N-representability conditions along a potential curve: starting from 6 electrons in 5 orbitals of the anion C[SiH-]Cl

We compare three geometries.
A. The anion CH₄ClSi⁻ (SMILES C[SiH-]Cl). Bond lengths in Å: C–Si 1.92; Si–H7 1.50.
B. The anion CH₄ClSi⁻, with its C–Si bond stretched from 1.92 to 2.55 Å. Bond lengths in Å: Si–H7 1.50.
C. The anion CH₄ClSi⁻, with its C–Si bond stretched from 1.92 to 3.50 Å. Bond lengths in Å: Si–H7 1.50.

We keep 6 electrons in 5 localized RHF/def2-SVP orbitals, and freeze the other 36. Filled in the mean field: 1 = σ(Si–H7), 2 = sp(Si), 3 = σ(C–Si). Empty: 4 = σ*(C–Si), 5 = σ*(Si–H7).

H = Σ h_pq E_pq + ½ Σ (pq|rs)(E_pq E_rs − δ_qr E_ps), where E_pq = a_p†a_q + b_p†b_q, and a and b annihilate up and down electrons. Our bounds are for this finite model, defined by these rounded integrals, with h_pq = h_qp, (pq|rs) = (qp|rs) = (rs|pq) and all others zero. Repulsion integrals under 15 were replaced by their mean field. All energies are in millihartree. H leaves out the nuclear repulsion and the frozen electrons' energy, which change with the geometry, so only the gaps can be compared between geometries. Each integral is given at A/B/C.
h11 = −1999/−1951/−1895, h22 = −1691/−1699/−1677, h33 = −2069/−1656/−1313, h44 = −1401/−1422/−1398, h55 = −1395/−1341/−1269, h12 = −88/−124/−134, h13 = −67/−33/−6, h14 = 48/33/0, h15 = −83/−62/−26, h23 = −85/−92/−30, h24 = 71/61/66, h25 = −107/−98/−99, h34 = 90/112/117, h35 = −60/−52/0, h45 = −8/36/63
(11|11) = 583/583/585, (11|22) = 275/279/282, (11|33) = 272/232/179, (11|44) = 286/278/281, (11|55) = 477/476/477, (22|22) = 437/443/445, (22|33) = 276/245/197, (22|44) = 317/316/324, (22|55) = 313/314/319, (33|33) = 602/491/453, (33|44) = 454/378/282, (33|55) = 301/252/188, (44|44) = 409/368/329, (44|55) = 313/298/293, (55|55) = 443/441/442
(15|15) = 107/109/110, (24|24) = 38/45/56, (25|25) = 32/33/36, (34|34) = 97/99/83, (45|45) = 25/23/21
(11|12) = 0/20/22, (11|15) = −86/−87/−88, (11|24) = 18/16/0, (11|25) = 54/57/60, (11|34) = −37/−49/−55, (11|35) = 30/26/0, (22|15) = 45/46/49, (22|25) = 0/−16/−20, (22|34) = −47/−61/−67, (22|45) = 27/24/0, (33|14) = −24/−16/0, (33|15) = 40/28/15, (33|23) = 0/23/0, (33|24) = −53/−46/−33, (33|34) = 78/85/104, (33|45) = −46/−38/−19, (44|15) = 41/38/36, (44|24) = −29/−25/0, (44|34) = 28/0/−20, (44|45) = −19/0/0, (55|15) = −46/−51/−54, (55|25) = 33/35/36, (55|34) = −38/−50/−57, (55|35) = 22/22/0
(12|25) = 0/0/15, (23|24) = 0/−21/−22, (24|25) = 20/16/0, (24|45) = 0/0/17, (34|35) = −20/−20/0, (34|45) = −16/0/0

We want one set of conditions that bounds the energy E of the lowest singlet well at all three geometries. Which are needed where? The variational 2-RDM (two-electron reduced density matrix) lower bound, or bootstrap, is a semidefinite program. Its unknowns are the one- and two-body moments (expectation values), and it minimizes ⟨H⟩ under conditions that the true state meets. The moments that it finds, the minimizer, need not be those of any state. They can be taken real, and averaged over spin rotations. We start with the sum rules ⟨N⟩ = 6, ⟨E_pq N⟩ = 6⟨E_pq⟩ and ⟨S²⟩ = 0, and with ⟨O†O⟩ ≥ 0 for every O that removes two electrons (the P condition), adds two (Q) or moves one (G). At each step we try further conditions, going on to larger ones, up to a limit, if none gains much. We shortlist them by their results, and from that list keep the cheapest that lowers the largest gap at least nine tenths as much as the best.

For orbital 1, say, α1 = a1†a1, β1 = b1†b1, α1′ = 1 − α1, n1 = E11, m1 = 2 − n1, S1 is its spin, and z1, s1 and d1 project on zero, single and double occupation. Numbers are computed in floating point unless they are called proved. Proved bounds are rounded outwards. Unproved energies and gains can be off by 1 in their last digit, as we round them so that they add up. Working uses the printed numbers, an expectation value given without working uses the unrounded moments, and a 0 may be a small number rounded.

The upper bounds come from trial states. Their main configurations are given as the number of electrons in each orbital, with their weights rounded down.
At A, the lowest singlet eigenvector is at −6624.545, with 22200 98.2%, 02202 0.72%, 22020 0.58%, 20220 0.15%, 20211 0.11%, 20202 0.07%.
At B, the lowest singlet eigenvector is at −6101.397, with 22200 95.8%, 22020 2.2%, 02202 0.78%, 20220 0.35%, 21120 0.22%, 22011 0.17%.
At C, the lowest singlet eigenvector is at −5688.771, with 22200 91.7%, 22020 4.1%, 22110 1.9%, 02202 0.78%, 20220 0.75%, 21120 0.30%.

Step 1. P, Q and G leave gaps of 0.524, 0.805 and 1.215.

We look at A. We show a few of the moments, rounded, in units of 10⁻⁴. We mostly pick ones that differ a lot from the trial state's, or that a test below depends on.
moment | meaning | trial state | minimizer
n4 | electrons in σ*(C–Si) | 171 | 184
m1m3 | holes in σ(Si–H7) times holes in σ(C–Si) | 3 | 217
m1n4 | holes in σ(Si–H7) times electrons in σ*(C–Si) | 4 | 228
m3n5 | holes in σ(C–Si) times electrons in σ*(Si–H7) | 10 | 228
n4n5 | electrons in σ*(C–Si) times electrons in σ*(Si–H7) | 18 | 247
E43² | a pair from σ(C–Si) to σ*(C–Si) | −1528 | −1552
E51² | a pair from σ(Si–H7) to σ*(Si–H7) | −1696 | −1734
Against the trial state, the minimizer changes the terms of H that move no electrons by +0.74. Among the others, it saves most on moving a pair from σ(Si–H7) to σ*(Si–H7) (−0.40), then a pair from σ(C–Si) to σ*(C–Si) (−0.23), then two electrons from σ(C–Si) to σ*(C–Si) and σ*(Si–H7) (−0.19).
With K = n4 + n5 electrons excited, ⟨K(K − 1)⟩/⟨K⟩ would be 1 for double excitations alone. It is 1.01 in the trial state and 2.27 in the minimizer, whose excitations come in larger bunches.

To find the numbered tests, we scan thousands of simple inequalities at the minimizer, and pick a few that it breaks, favouring short ones with a large estimated gain. For contrast, we sometimes add one that it meets.

Erdahl's T2 condition is ⟨O†O + OO†⟩ ≥ 0 for any sum O of products of a creator followed by two annihilators. The three-body terms cancel. T2′ extends T2 by letting each of its two squares add its own single annihilators, on any of the same orbitals, to O.
(1) This tests the amplitude for moving a pair from σ(Si–H7) to σ*(Si–H7) with the T2′ operators u = a3E35, v = m1a5 and w = E51a1, writing (u,v) for ⟨u†v + vu†⟩.
(u,u) = ⟨m3 − z3 − 2 S3·S5⟩ = 135 − 66 − 2(0) = 69
(v,v) = ⟨m1 + 2 z1⟩ = 156 + 2(76) = 308
(w,w) = ⟨1 − m1 − ½ n5 + z1 + ½ m1n5⟩ = 10000 − 156 − ½(187) + 76 + ½(310) = 9981.5
(u,v) = ⟨½ m1m3⟩ = ½(217) = 108.5
(u,w) = 0
(v,w) = ⟨E51²⟩ = −1734
For O = 6u − 6v − w, (O,O) = 36(69) + 36(308) + 9981.5 − 72(108.5) − 12(0) + 12(−1734) = −5066.5, which is impossible. The trial state gives 2536.

(2) An orbital that is empty or doubly occupied acts as a spin ½ (Anderson's pseudospin), which adding a pair flips. W = ¼[(n1 − 1)(n3 − 1) − (E13² + E31²)] is a product of the pseudospins of σ(Si–H7) and σ(C–Si). It is ¼ or −¾ if neither is singly occupied, and otherwise 0. So W ≤ ¼(1 − s3).
⟨¼(1 − s3) − W⟩ = ⟨¼ m1 + ½ z3 − ¼ m1m3 + ½ E31²⟩ = ¼(156) + ½(66) − ¼(217) + ½(−8) = 13.75, so it holds. The trial state gives 67.

We look at B. The unit is now 10⁻⁵.
moment | meaning | trial state | minimizer
m1m3 | holes in σ(Si–H7) times holes in σ(C–Si) | 89 | 2000
m1n4 | holes in σ(Si–H7) times electrons in σ*(C–Si) | 120 | 2881
n4n5 | electrons in σ*(C–Si) times electrons in σ*(Si–H7) | 359 | 3084
E51² | a pair from σ(Si–H7) to σ*(Si–H7) | −17931 | −18504
E52² | a pair from sp(Si) to σ*(Si–H7) | −5281 | −6468
Against the trial state, the minimizer changes the terms of H that move no electrons by +1.46. Among the others, it saves most on moving a pair from σ(Si–H7) to σ*(Si–H7) (−0.62), then a pair from sp(Si) to σ*(Si–H7) (−0.39), then a pair from sp(Si) to σ*(C–Si) (−0.28).
⟨K(K − 1)⟩/⟨K⟩ is 1.66, against 1.01 in the trial state.

(3) W = 8 S4·S5 + 3 S1·S5 vanishes unless σ*(Si–H7) has an unpaired electron. If only orbital 4 has one too, W ≥ −6, and if only 1 has, W ≥ −9/4. If both have, W is 11/4 in the quartet and −25/4 or ¾ in the doublets. So W ≥ −(25/4) s5.
⟨(25/4) s5 + 8 S4·S5 + 3 S1·S5⟩ = (25/4)(127) + 8(−93) + 3(−2) ≈ 44, so it holds. The trial state gives 186.

(4) This tests the amplitude for moving a pair from σ(Si–H7) to σ*(Si–H7) with the T2′ operators u = m1a5, v = E51a1 and w = n4a5.
(u,u) = ⟨m1 + 2 z1⟩ = 1829 + 2(873) = 3575
(v,v) = ⟨1 − m1 − ½ n5 + z1 + ½ m1n5⟩ = 100000 − 1829 − ½(2162) + 873 + ½(3610) = 99768
(w,w) = ⟨n4 + 2 d4⟩ = 6481 + 2(3075) = 12631
(u,v) = ⟨E51²⟩ = −18504
(u,w) = ⟨m1n4⟩ = 2881
(v,w) = 0
For O = 5u + v − w, (O,O) = 25(3575) + 99768 + 12631 + 10(−18504) − 10(2881) − 2(0) = −12076, which is impossible. The trial state gives 13889. Mixing in 12076/25965 ≈ 47% of the trial state would repair it, so alone it can close at most that much of the gap.

We look at C. The unit is now 10⁻⁴.
moment | meaning | trial state | minimizer
m1m2 | holes in σ(Si–H7) times holes in sp(Si) | 13 | 160
m1n4 | holes in σ(Si–H7) times electrons in σ*(C–Si) | 37 | 355
m1n5 | holes in σ(Si–H7) times electrons in σ*(Si–H7) | 350 | 398
n4n5 | electrons in σ*(C–Si) times electrons in σ*(Si–H7) | 32 | 370
E51² | a pair from σ(Si–H7) to σ*(Si–H7) | −1830 | −1911
Against the trial state, the minimizer changes the terms of H that move no electrons by +2.32. Among the others, it saves most on moving a pair from σ(Si–H7) to σ*(Si–H7) (−0.89), then a pair from sp(Si) to σ*(Si–H7) (−0.77), then an electron from sp(Si) to σ*(Si–H7) (−0.69).
⟨K(K − 1)⟩/⟨K⟩ is 1.34, against 0.90 in the trial state.

(5) This tests the amplitude for moving a pair from sp(Si) to σ*(Si–H7) with the T2 operators u = E25a1, v = E52a1 and w = n4a1.
(u,u) = ⟨m1 − ½ m1m2 − ½ m1n5 + ½ m2n5 − 2 S2·S5⟩ = 209 − ½(160) − ½(398) + ½(193) − 2(0) = 26.5
(v,v) = ⟨2 − m1 − m2 − n5 + ½ m1m2 + ½ m1n5 + ½ m2n5 − 2 S2·S5⟩ = 20000 − 209 − 231 − 228 + ½(160) + ½(398) + ½(193) − 2(0) = 19707.5
(w,w) = ⟨n4 + 2 d4⟩ = 1324 + 2(557) = 2438
(u,v) = ⟨E52²⟩ = −772
(u,w) = ⟨E52n4⟩ = 175
(v,w) = ⟨E52n4⟩ = 175
For O = 20u + v − w, (O,O) = 400(26.5) + 19707.5 + 2438 + 40(−772) − 40(175) − 2(175) = −5484.5, which is impossible. The trial state gives 8210.

(6) This tests the amplitude for moving a pair from sp(Si) to σ*(Si–H7) with the T2 operators u = b2†a1a5, v = b5†a1a5 and w = b5†a1a2.
(u,u) = ⟨α1β2′α5 + α1′β2α5′⟩ = ⟨½ m1 − ¼ m1m2 − ¼ m1n5 + ¼ m2n5 + ⅓ S1·S2 + ⅓ S1·S5 + ⅓ S2·S5⟩ = 10
(v,v) = ⟨α1α5β5′ + α1′α5′β5⟩ = ⟨½ n5 − d5 + ⅔ S1·S5⟩ = 4
(w,w) = ⟨α1α2β5′ + α1′α2′β5⟩ = ⟨1 − ½ m1 − ½ m2 − ½ n5 + ¼ m1m2 + ¼ m1n5 + ¼ m2n5 + ⅓ S1·S2 + ⅓ S1·S5 + ⅓ S2·S5⟩ = 9852
(u,v) = ⟨b5†b2α1′ − b5†b2α5⟩ = ⟨−½ E52n5 + ⅓ E52m1 − ⅙ E51E12⟩ = 9
(u,w) = ⟨−a5†b5†b2a2⟩ = ⟨−½ E52²⟩ = 386
(v,w) = ⟨a5†a2 − a5†a2α1′ − a5†a2β5⟩ = ⟨½ E52 − ½ E52n5 − ⅙ E52m1 − ⅙ E51E12⟩ = 56
For O = 20u − 13v − w, (O,O) = 400(10) + 169(4) + 9852 − 520(9) − 40(386) + 26(56) = −4136, which is impossible. The trial state gives 3884.

T1 is like T2, but for products of three annihilators. Braces limit O to some orbitals. Three sets in braces give the orbitals for each of O's three factors. Doublet or quartet limits O to that spin. We can ask that a few orbitals have a positive reduced density matrix, with only the electron numbers and spins that the other orbitals can complete. Its higher moments are new unknowns, shared with any other condition on those orbitals.
A condition's cost is its number of Lagrange multipliers: one for an equation or inequality, and r(r + 1)/2 for each spin block with r rows, which makes 1000 for P, Q and G. Its gain is the rise in the bound when we add it and solve again.
To search for good orbitals for a type of condition, we estimate the gains of many choices at one geometry, solve with up to three of the most promising, and list the best at that geometry. Other candidates may just take the orbitals of a numbered test. In all we solve with 23 conditions, and list 13.
condition | cost | gain at A | gain at B | gain at C | largest gap
(4) alone | 1 | 0.139 | 0.053 | 0.003 | 1.212
(1) with any coefficients | 6 | 0.173 | 0.026 | 0.000 | 1.215
doublet T2 on {1,5}†{3}{1,5} | 36 | 0.054 | 0.000 | 0.000 | 1.215
T1 on {1,2,5} | 37 | 0.011 | 0.066 | 0.234 | 0.981
quartet T2 on {2,4,5}†{1,5}{4,5} | 45 | 0.006 | 0.047 | 0.063 | 1.152
quartet T2 on {2,3,5}†{1,5}{2,5} | 45 | 0.003 | 0.041 | 0.244 | 0.971
(4) for every choice of orbitals | 60 | 0.139 | 0.053 | 0.003 | 1.212
doublet T2 on {5}†{4,5}{1,2,4} | 66 | 0.000 | 0.043 | 0.024 | 1.191
density matrix of {1,3,5} | 91 | 0.262 | 0.168 | 0.176 | 1.039
density matrix of {1,2,5} | 91 | 0.039 | 0.234 | 0.672 | 0.571
(5) for every choice of orbitals | 120 | 0.024 | 0.000 | 0.035 | 1.180
T2 on {2,4,5}†{1}{2,4,5} | 216 | 0.028 | 0.187 | 0.239 | 0.976
T1 on {1,2,4,5} | 220 | 0.096 | 0.216 | 0.607 | 0.608
We keep the density matrix of {1,2,5}, and the gaps become 0.485, 0.571 and 0.543.

Step 2. The largest gap is at B.
moment | meaning | trial state | minimizer
z3 | σ(C–Si) empty | 245 | 251
m1m3 | holes in σ(Si–H7) times holes in σ(C–Si) | 9 | 223
m1n4 | holes in σ(Si–H7) times electrons in σ*(C–Si) | 12 | 232
E51² | a pair from σ(Si–H7) to σ*(Si–H7) | −1793 | −1829
E43n4 | an electron from σ(C–Si) to σ*(C–Si), times electrons in σ*(C–Si) | 66 | 60
⟨K(K − 1)⟩/⟨K⟩ is 1.56, against 1.01 in the trial state.

(7) This tests the amplitude for moving an electron from sp(Si) to σ(C–Si) with the T2 operators u = b3†a3a4, v = b4†a3a4 and w = b3†a2a4.
(u,u) = ⟨α3β3′α4 + α3′β3α4′⟩ = ⟨½ m3 − z3 + ⅔ S3·S4⟩ = ½(540) − 251 + ⅔(−11) ≈ 11.7
(v,v) = ⟨α3α4β4′ + α3′α4′β4⟩ = ⟨½ n4 − d4 + ⅔ S3·S4⟩ = ½(639) − 301 + ⅔(−11) ≈ 11.2
(w,w) = ⟨α2β3′α4 + α2′β3α4′⟩ = ⟨½ m2 − ¼ m2m3 − ¼ m2n4 + ¼ m3n4 + ⅓ S2·S3 + ⅓ S2·S4 + ⅓ S3·S4⟩ = ½(138) − ¼(40) − ¼(239) + ¼(1035) + ⅓(−18) + ⅓(−2) + ⅓(−11) ≈ 248
(u,v) = ⟨b4†b3α3′ − b4†b3α4⟩ = ⟨−½ E43n4 + ½ E43m3⟩ = −½(60) + ½(78) = 9
(u,w) = ⟨−a3†a2 + a3†a2β3′ + a3†a2α4⟩ = ⟨−½ E32 + ½ m3E32 + ⅙ E32n4 − ⅙ E42E34⟩ = −½(143) + ½(107) + ⅙(300) − ⅙(−140) ≈ 55
(v,w) = ⟨−a2†b4†b3a3⟩ = ⟨−½ E23E43⟩ = −½(−32) = 16
For O = 5u − 2v − w, (O,O) = 25(11.7) + 4(11.2) + 248 − 20(9) − 10(55) + 4(16) ≈ −81, which is impossible. The trial state gives 28.

We solve with 15 conditions, and list 10.
condition | cost | gain at A | gain at B | gain at C | largest gap
quartet T1 | 55 | 0.000 | 0.000 | 0.000 | 0.571
(7) for every choice of orbitals | 60 | 0.001 | 0.024 | 0.000 | 0.547
T2 on {4,5}†{3}{3,4,5} | 65 | 0.006 | 0.020 | 0.000 | 0.551
density matrix of {2,3,4} | 91 | 0.067 | 0.066 | 0.021 | 0.522
T1 on {1,3,4,5} | 220 | 0.155 | 0.105 | 0.034 | 0.509
T1 on {2,3,4,5} | 220 | 0.090 | 0.094 | 0.060 | 0.483
doublet T2 on {2,3,5}†{3,4}{3,5} | 231 | 0.030 | 0.041 | 0.000 | 0.543
density matrices of {1,3,5}, {2,3,4} and {3,4,5} | 273 | 0.333 | 0.282 | 0.213 | 0.330
quartet T2 on {1,2,3,4,5}†{1,4,5}{2,4,5} | 465 | 0.163 | 0.214 | 0.155 | 0.388
doublet T2 on {2,3,5}†{3,5}{2,3,4} | 561 | 0.068 | 0.083 | 0.000 | 0.543
We keep the density matrices of {1,3,5}, {2,3,4} and {3,4,5}, and the gaps become 0.152, 0.289 and 0.330.

Step 3. The largest gap is at C.
moment | meaning | trial state | minimizer
m3 | holes in σ(C–Si) | 1081 | 1105
n4 | electrons in σ*(C–Si) | 1268 | 1301
n4n5 | electrons in σ*(C–Si) times electrons in σ*(Si–H7) | 32 | 57
E43 | an electron from σ(C–Si) to σ*(C–Si) | −1480 | −1495
E43² | a pair from σ(C–Si) to σ*(C–Si) | −3949 | −3978

We solve with 17 conditions, and list 9.
condition | cost | gain at A | gain at B | gain at C | largest gap
T1 on {1,2,3} | 37 | 0.000 | 0.000 | 0.000 | 0.330
quartet T1 | 55 | 0.000 | 0.000 | 0.000 | 0.330
doublet T2 on {4,5}†{2,4}{4,5} | 105 | 0.000 | 0.000 | 0.002 | 0.328
T2 on {1,2,4,5}†{5}{2,4} | 172 | 0.003 | 0.000 | 0.019 | 0.311
quartet T2 on {1,2,3,4,5}†{1,4,5}{2,4,5} | 465 | 0.061 | 0.138 | 0.128 | 0.202
density matrix of {1,2,4,5} | 475 | 0.105 | 0.221 | 0.240 | 0.090
all of T1 | 875 | 0.079 | 0.124 | 0.147 | 0.183
T2 on {2,3,4,5}†{2,5}{1,2,4} | 1200 | 0.027 | 0.057 | 0.060 | 0.270
T2′ on {1,2,3,4,5}†{4,5}{2,4,5} | 1395 | 0.055 | 0.112 | 0.088 | 0.242
We keep the density matrix of {1,2,4,5}, and the gaps become 0.047, 0.068 and 0.090.

The non-parallelity error, the largest gap less the smallest, has gone from 0.691 to 0.043. For comparison, P, Q and G would leave 0.151, 0.267 and 0.347 with all of T1 at a cost of 875, or 0.001, 0.004 and 0.013 with all of T2′ at a cost of 10455.

For the conditions that we kept, the Lagrange multipliers write H as a constant plus terms with nonnegative expectation values (a sum-of-squares certificate, too long to print). Rounding them and the trial states, checking in exact arithmetic and rounding the result outwards proves −6624.592 ≤ E(A) ≤ −6624.545, −6101.466 ≤ E(B) ≤ −6101.397 and −5688.862 ≤ E(C) ≤ −5688.771.
Evaluating the certificate in the trial state shows where the remaining gap at C is, rounded so as to add up: 0.004 in P, 0.007 in Q, 0.016 in G, 0.039 in the density matrices of {1,3,5}, {2,3,4} and {3,4,5} and 0.024 in the density matrix of {1,2,4,5}. The other condition has under 0.001.